Zero-point isotope shift between ⁸⁰Se³⁵Cl and ⁸⁰Se³⁷Cl

The ²Π state of ⁸⁰Se³⁵Cl, not rotating and with electron spin ignored, is modelled in cm⁻¹ on the whole line by

H = −1.77412 d²/dx² + V, V = 27330y² + 700y³ + 1000y⁴ − 600y⁵, y = 1 − e⁻ˣ < 1.

Here x = 1.6(r − 2.143) for a bond length r in Å, and the reduced mass 24.325 u gives the kinetic coefficient K = 1.77412. V was fitted to CCSD(T)/def2-TZVPP energies from 1.94 to 2.45 Å (rms error 0.5 cm⁻¹ about its unrounded minimum) and made to keep a single well outside that range; the rounded numbers define H.

For ⁸⁰Se³⁷Cl (reduced mass 25.2749 u) V is the same and K = 1.70745. With E(K) the lowest eigenvalue, bound Δ = E(1.77412) − E(1.70745), and the rms spread of r in ⁸⁰Se³⁵Cl. All claims are about this model, not about experiment.

Bounds, including derived ones and any figure marked "at least", are rounded outwards (lower ones down, upper ones up). Percentages of Δ come from the printed bounds, and ⟨V⟩ is the printed upper bound less the kinetic energy.

Sturm's theorem gives V ≥ 27225y², a Morse curve, so at each K used below

E(K) ≥ √(27225K) − K/4.

This is 219.330 for ⁸⁰Se³⁵Cl and 215.177 for ⁸⁰Se³⁷Cl. The state exp(−px − be⁻ˣ) has kinetic energy Kp/2. For ⁸⁰Se³⁵Cl, p = 123.72 and b = 124.2 give 109.747063 and ⟨V⟩ ≈ 110.065846, so E ≤ 219.812909, with energy variance 0.1842. For ⁸⁰Se³⁷Cl, p = 126.12 and b = 126.6 give 107.671797 and ⟨V⟩ ≈ 107.978512, so E ≤ 215.650309, with energy variance 0.1740. From V ≥ 27200y², the next levels are at least 655 and 642.6. Temple's inequality subtracts 0.1842/435.19 and 0.1740/426.95, leaving the lower bounds 219.812485 and 215.649901.

Subtracting gives 3.67 ≤ Δ ≤ 4.64 with the Morse bound. But H is linear in K, so E(K) is concave, and the slope Δ/0.06667 lies between those of chords reaching a distance h further out on either side, to fictitious masses. Errors in E are then multiplied by 0.06667/h, while curvature costs more as h grows. With h = 0.3, the Morse formula gives E(2.07412) ≥ 237.111 and E(1.40745) ≥ 195.397, so

(237.111 − 219.812909)/0.3 ≤ Δ/0.06667 ≤ (215.650309 − 195.397)/0.3, or 3.84 ≤ Δ ≤ 4.51.

The table repeats this with three grades of bound on E, each also calculated at the fictitious masses. The last multiplies the trial state by a sextic in y (4 ms per mass), which gives [219.8127647, 219.8127648] and [215.6501705, 215.6501706] for the two real ones.

Δ from | Morse | Temple | Temple, 7 functions
subtraction | [3.67, 4.64] | [4.16217, 4.16301] | [4.1625941, 4.1625943]
h = 0.9 | [3.6, 5.1] | [3.7, 5.0] | [3.7, 5.0]
h = 0.3 | [3.84, 4.51] | [3.96, 4.41] | [3.96, 4.41]
h = 0.07 | [3.6, 4.7] | [4.08, 4.25] | [4.08, 4.25]
h = 0.02 | [2.4, 5.8] | [4.10, 4.22] | [4.11, 4.22]
h = 0.003 | [−7, 15] | [4.11, 4.22] | [4.121, 4.205]

With the Morse bound, chords at h = 0.3 narrow the width from 23% of Δ to 16%. With Temple's, subtraction (0.020% of Δ) beats the best chords (2.6%, at h = 0.003). With 7 functions, subtraction (4.8×10⁻⁶% of Δ) beats the best chords (2.0%, at h = 0.003). The table's best ends give 4.1625941 ≤ Δ ≤ 4.1625943 cm⁻¹. The harmonic rule √27330·(√1.77412 − √1.70745) = 4.17703 is too high by at least 0.014; less the Morse term 0.06667/4 it is 4.16036, too low by at least 0.0022.

The slope dE/dK is ⟨−d²/dx²⟩. Chords to K = 1.77412 ± 0.002, with 11 functions, put it between 61.824 and 61.86, so Heisenberg's inequality gives Var x ≥ 1/(4·61.86). In the other direction, the sum rule Σₙ(Eₙ − E₀)|x₀ₙ|² = 1.77412 gives Var x ≤ 1.77412/(E₁ − E₀). From V ≥ 27300(y + 0.0004)² − 2, E₂ ≥ 1087, and Lehmann's method with 10 functions proves E₁ − E₀ ≥ 437.168. Dividing by the scale 1.6 Å⁻¹, the rms spread of r in ⁸⁰Se³⁵Cl lies in [3.9732, 3.9816] pm. A grid solution has 3.9777 pm, with 0.39% of the sum rule beyond n = 1 (both uncertified). The harmonic value 3.96690 pm is too low by at least 0.0063 pm.

Gaps and ratios use the printed bounds unless stated. Intermediate decimals and uncertified values are each rounded from full precision.